Frustrating spins 1 on a triangle of triangles

All 9 sites have spin s = 1. H = Σ J Sᵢ·Sⱼ over 12 bonds:
J = 2 on 1–9, 3–4
J = 1 on 1–2, 2–3, 4–6, 5–6, 7–8, 7–9
J = x on 1–3, 4–5, 6–7, 8–9
As x rises from 0, bound the first point x* at which the ground state's total spin changes.

Bounds are rounded outwards (lower ones down, upper ones up), and the intercepts and slopes of the states' lines are rounded up. Percentages come from the printed bounds.

Write H = A + xB. For x ≤ 0, Lieb–Mattis applies to the sublattices {1,3,6,7} and {2,4,5,8,9}, of spins 4×1 = 4 and 5×1 = 5, so S = 1. Let E be the lowest energy with S = 1, and F that of the other 9 sectors. Certified diagonalization (0.6 s) gives, at x = 0:
S | multiplets | energy ≥ | slope ⟨B⟩ ≤
0 | 232 | −14.145 | 1.708
1 | 603 | −14.500 | 2.493
2 | 750 | −13.366 | 2.652
3 | 672 | −11.878 | 2.448
4 | 468 | −9.889 | 2.471
The 5 sectors left out have energy ≥ −7.520.

Split B into solvable pieces:
  S₁·S₃ ≥ −1×(1 + 1) = −2
  S₄·S₅ ≥ −1×(1 + 1) = −2; likewise S₈·S₉
  S₆·S₇ ≥ −1×(1 + 1) = −2
So B ≥ −2 − 2×2 − 2 = −8. By Weyl, F ≥ −14.145 − 8x while E's state at x = 0 gives E ≤ −14.499 + 2.493x, so x* ≥ 0.354/10.493 ≥ 0.0337.

E and F are concave, so they lie above their chords and below their states' lines ⟨A⟩ + x⟨B⟩. The spin holds while one of E's lines is under F's chords, and has changed once one of F's lines is under E's chords. A coarse scan first finds the spin changed at x = 0.5, so start there.
x = 0.5: E ≥ −13.606 with line −14.019 + 0.827x, and F ≥ −13.616 (S = 0) with line −13.712 + 0.194x.
  −14.499 + 2.493x minus F's chord is −0.354 at 0 and 0.3635 at 0.5, so x* ≥ 0.5×0.354/0.7175 ≥ 0.24.
  −13.712 + 0.194x minus E's chord is 0.788 at 0 and −0.009 at 0.5, so x* ≤ 0.5×0.788/0.797 ≤ 0.50.
x = 0.4: E ≥ −13.713 with line −14.231 + 1.298x, and F ≥ −13.659 (S = 0) with line −13.909 + 0.628x.
  [0, 0.4] is safe: at worst, at 0.4, −13.711 < −13.659.
  −14.019 + 0.827x minus F's chord is −0.0292 at 0.4 and 0.0105 at 0.5, so x* ≥ 0.4 + 0.1×0.0292/0.0397 ≥ 0.473.
  −13.712 + 0.194x minus E's chord is 0.0786 at 0.4 and −0.009 at 0.5, so x* ≤ 0.4 + 0.1×0.0786/0.0876 ≤ 0.490.
x = 0.48: E ≥ −13.6234 with line −14.0693 + 0.9292x, and F ≥ −13.6209 (S = 0) with line −13.761 + 0.2922x.
  [0.4, 0.48] is safe: at worst, at 0.48, −13.623 < −13.621.
  −14.0693 + 0.9292x minus F's chord is −0.002384 at 0.48 and 0.0113 at 0.5, so x* ≥ 0.48 + 0.02×0.002384/0.013684 ≥ 0.4834.
  −13.761 + 0.2922x minus E's chord is 0.002656 at 0.48 and −0.0089 at 0.5, so x* ≤ 0.48 + 0.02×0.002656/0.011556 ≤ 0.4846.

So 0.4834 ≤ x* ≤ 0.4846. The width is 0.25% of the lower end, and Weyl's bound reached 7.0% of that end. To first order in x, S = 0 would cross at (−14.145 + 14.5)/(2.493 − 1.708) ≈ 0.452. Classical spins start to cant near 0.157. Further diagonalization finds a ground state with S = 0 at x = 0.486, 0.5, 1, 1.5 and 2; S = 1 at x = 3, 5 and 10.